Consistent marginals for the spin-(½, 1) compass–Heisenberg two-leg ladder with single-ion anisotropy and biquadratic exchange

Each cell n ∈ ℤ has spins aₙ and bₙ of lengths ½ and 1 (ħ = 1), and

H = Σₙ [aₙ·aₙ₊₁ + bₙ·bₙ₊₁ + 0.5 (aˣₙaˣₙ₊₁ + bˣₙbˣₙ₊₁ + aᶻₙbᶻₙ) + aₙ·bₙ + 0.25 (bᶻₙ)² − 0.25 (bₙ·bₙ₊₁)²].

Bound the ground-state energy per cell, e, by requiring a cluster's density matrix to look translation invariant.

Gaps and percentages come from the printed, rounded numbers, unless stated otherwise.

On the consecutive sites b₁, a₂, b₂, a₃, b₃ (written b₁…b₃), sharing each term equally among its copies gives

K = a₂·a₃ + (1/2) (b₁·b₂ + b₂·b₃ + aˣ₂aˣ₃ + a₂·b₂ + a₃·b₃) + (1/4) (bˣ₁bˣ₂ + bˣ₂bˣ₃ + aᶻ₂bᶻ₂ + aᶻ₃bᶻ₃) + (1/12) [(bᶻ₁)² + (bᶻ₂)² + (bᶻ₃)²] − (1/8) [(b₁·b₂)² + (b₂·b₃)²],

whose translates add up to H. The sectors of K begin at −3.6034 for even parity of the number of steps down from all spins up and −3.580 for odd. So e ≥ −3.6034 (bounds are verified and rounded outwards). Averaged over translations, the true state has the same reduced density matrix (marginal) on b₁a₂b₂ and b₂a₃b₃, and minimizing ⟨K⟩ under that condition raises the bound to −3.5133. To see what matters, each row below requires one more operator to have the same mean on all its copies in the cluster. Each was picked for its gain and simplicity, from up to 13 tried at that step.

operator | copies' means in the previous optimal density matrix | e ≥ | part of the full gain so far | lost if only this row is dropped (from unrounded values)
(bˣₙ)² | 0.89, 0.79, 0.84 | −3.5629 | 45% | 28%
aₙ·bₙ | −0.51, −0.61 | −3.5464 | 63% | 9%
bᶻₙaᶻₙ₊₁ | 0.040, 0.098 | −3.5332 | 78% | 18%
bʸₙaʸₙ₊₁ | 0.067, 0.099 | −3.5257 | 86% | 16%
bˣₙaˣₙ₊₁ | 0.193, 0.217 | −3.5205 | 92% | 7%
(bˣₙ)²aᶻₙ₊₁bᶻₙ₊₁ | −0.094, −0.108 | −3.5190 | 94% | 3%
(bᶻₙ)² | 0.561, 0.585, 0.552 | −3.5181 | 95% | 1%

The multipliers of these conditions add terms that cancel between translates. Rounded, they give the certificate

K′ = a₂·a₃ + 0.5 b₁·b₂ + 0.5 b₂·b₃ + 0.5 aˣ₂aˣ₃ + 0.25 bˣ₁bˣ₂ + 0.25 bˣ₂bˣ₃ + 0.74 a₂·b₂ + 0.26 a₃·b₃ + 0.25 aᶻ₂bᶻ₂ + 0.25 aᶻ₃bᶻ₃ + 0.08 (bᶻ₁)² + 0.13 (bᶻ₂)² + 0.04 (bᶻ₃)² − 0.125 (b₁·b₂)² − 0.125 (b₂·b₃)² + 0.28 (bˣ₁)² − 0.56 (bˣ₂)² + 0.28 (bˣ₃)² − 0.98 bᶻ₁aᶻ₂ + 0.98 bᶻ₂aᶻ₃ − 0.86 bʸ₁aʸ₂ + 0.86 bʸ₂aʸ₃ − 0.6 bˣ₁aˣ₂ + 0.6 bˣ₂aˣ₃ + 0.28 (bˣ₁)²aᶻ₂bᶻ₂ − 0.28 (bˣ₂)²aᶻ₃bᶻ₃.

The sectors of K′ begin at −3.52021 for even parity and −3.517 for odd. So e ≥ −3.5203. The last row's −3.5181 uses the multipliers before rounding, and the full −3.5133 uses all the conditions, in separate certificates.

Matrix-product states of bond dimension χ give e ≤ −3.127 (χ = 2), −3.225 (χ = 4), −3.255 (χ = 8) and −3.258 (χ = 16 to 32). The best product state found has −2.752, so the correlation energy is about 0.506. The table's three lower bounds impose no condition, equal means for the terms of H, and equal marginals. The gap from the third to −3.258 is given relative to the correlation energy.

best cluster tried of each length | states | no condition | terms of H | marginals | gap | time
a₁…b₂ | 36 | −4.312 | −4.312 | −4.312 | 208% | 0.4 s
b₁…b₃ | 108 | −3.6034 | −3.572 | −3.5133 | 50% | 0.1 s
b₁…a₄ | 216 | −3.473 | −3.454 | −3.374 | 23% | 0.4 s
a₁…a₄ | 432 | −3.476 | −3.416 | −3.355 | 19% | 3 s

Hence −3.355 ≤ e ≤ −3.258. The lower bound comes from the marginals on a₁…a₄, by a separate certificate that is not printed. On a₁…a₄, operators outside H close 39% of the gap left at −3.416.

uncertified mean (a selection) | optimum on 5 spins | on 7 | trial state
aₙ·aₙ₊₁ | −0.585 | −0.385 | −0.347
bₙ·bₙ₊₁ | −1.420 | −1.348 | −1.258
aˣₙaˣₙ₊₁ | −0.209 | −0.170 | −0.195
bˣₙbˣₙ₊₁ | −0.667 | −0.666 | −0.773
aₙ·bₙ | −0.489 | −0.641 | −0.651
aᶻₙbᶻₙ | −0.140 | −0.174 | −0.137
(bᶻₙ)² | 0.593 | 0.595 | 0.555
(bₙ·bₙ₊₁)² | 2.636 | 2.499 | 2.356

The optimum has entropy 1.48 bits on b₁…b₃ but 2.39 on b₁a₂b₂, a drop that no translation-invariant state can have. On a₁…a₄ the drop is 0.63 bits.

With coefficient g on O = (bₙ·bₙ₊₁)², equal marginals within b₁…a₄ and freshly optimized trial states with χ ≤ 16 give:

g | e ≥ | e ≤ | product state | gap | ⟨O⟩ at the optimum | in the trial state
−0.125 | −3.064 | −2.966 | −2.502 | 21% | 2.446 | 2.310
−0.25 | −3.374 | −3.258 | −2.752 | 23% | 2.503 | 2.356
−0.375 | −3.690 | −3.555 | −3.002 | 24% | 2.556 | 2.397
−0.5 | −4.012 | −3.857 | −3.252 | 26% | 2.603 | 2.434
−0.75 | −4.673 | −4.473 | −3.752 | 28% | 2.682 | 2.495